A spin-3 Bose gas with collision energies 0, 4, 1, 3: bounds for all particle numbers

N bosons of spin f = 3 share one spatial mode, so each has 7 states. With n_F the number of pairs of total spin F = 0, 2, 4, 6,
H = 4 n₂ + n₄ + 3 n₆.
Bound the ground-state energy E_N for every N, and the energy per pair e = lim 2E_N/N².

Bounds are rounded outwards (lower ones down, upper ones up).

The energy per pair is linear in the fractions x_F of pairs with each F, and any condensate bounds it from above. In one Zeeman state the x_F are squared Clebsch–Gordan coefficients, and the energies are about 3 for |3⟩, 2.091 for |2⟩, 2.766 for |1⟩ and 2.294 for |0⟩. The lowest has x = (0, 0, 5/11, 6/11). Among all superpositions of two Zeeman states, the following have the two lowest interior minima. The state √p |2⟩ + √(1 − p) |−2⟩ has (23/11) p² + (23/11) (1 − p)² + (134/77) p(1 − p), which is 114/77 ≤ 1.481 at p = 1/2. The state √p |3⟩ + √(1 − p) |0⟩ has 3 p² + (530/231) (1 − p)² + (30/11) p(1 − p), which is 12765/6523 ≤ 1.957 at p = 215/593. A search over all 7 amplitudes finds nothing below the best of these, so e ≤ 1.481, with x ≈ (0.143, 0, 0.545, 0.312).

For k = 1, …, 6, the rank-k multipole's square, N + 2 Σ R_k(F) n_F with the 6j symbol R_k(F) = 7{3 3 F; 3 3 k}, isn't negative. So G_k = Σ R_k(F) x_F ≥ −1/(N − 1), which tends to 0. Minimizing over the x_F under such conditions bounds e from below. Start from e ≥ 0 at x₀ = 1, and each time impose the violated one that gains most.
1. G₁ = (−12 x₀ − 9 x₂ − 2 x₄ + 9 x₆)/12 is −1 there. Imposing G₁ ≥ 0 gives e ≥ 1.363, at x₄ = 9/11 and x₆ = 2/11. In its place, G₃ (which was −1.0) would give 0.857 and G₅ (which was −1.0) would give 0.795.
2. G₂ = (60 x₀ + 19 x₂ − 30 x₄ + 25 x₆)/60 is −1/3 there. Imposing G₂ ≥ 0 gives e ≥ 1.480, at x₀ = 1/7, x₄ = 6/11 and x₆ = 24/77.
All 6 now hold. As Σ x_F = 1,
4 x₂ + x₄ + 3 x₆ = 114/77 + (141/77) G₁ + (27/77) G₂ + (208/55) x₂,
so for every N, (114/77) N(N − 1) − (24/11) N ≤ 2E_N ≤ (114/77) N(N − 1).

The two sides meet: e = 114/77, against a mean of 17/7 over all pair states. So the condensate √(1/2) |2⟩ + √(1/2) |−2⟩ is a global minimum, and any other also has G₁ = G₂ = x₂ = 0. Unrounded, the best condensate has G₁ = 0, G₂ = 0, G₃ = 0, G₄ ≈ 0.42, G₅ = 0, G₆ ≈ 0.17.

At finite N, the bounds on E_N are:
N | ≥ (same certificate) | ≥ (linear program at this N) | ≤ (diagonalization) | ≤ (condensate)
8 | 32.7 | 32.7 | 34.3 | 41.5
9 | 43.4 | 43.4 | 46.1 | 53.3
12 | 84.6 | 84.6 | 86.9 | 97.8
16 | 160.2 | 160.2 | 163.1 | 177.7
24 | 382.4 | 382.4 | 386.7 | 408.7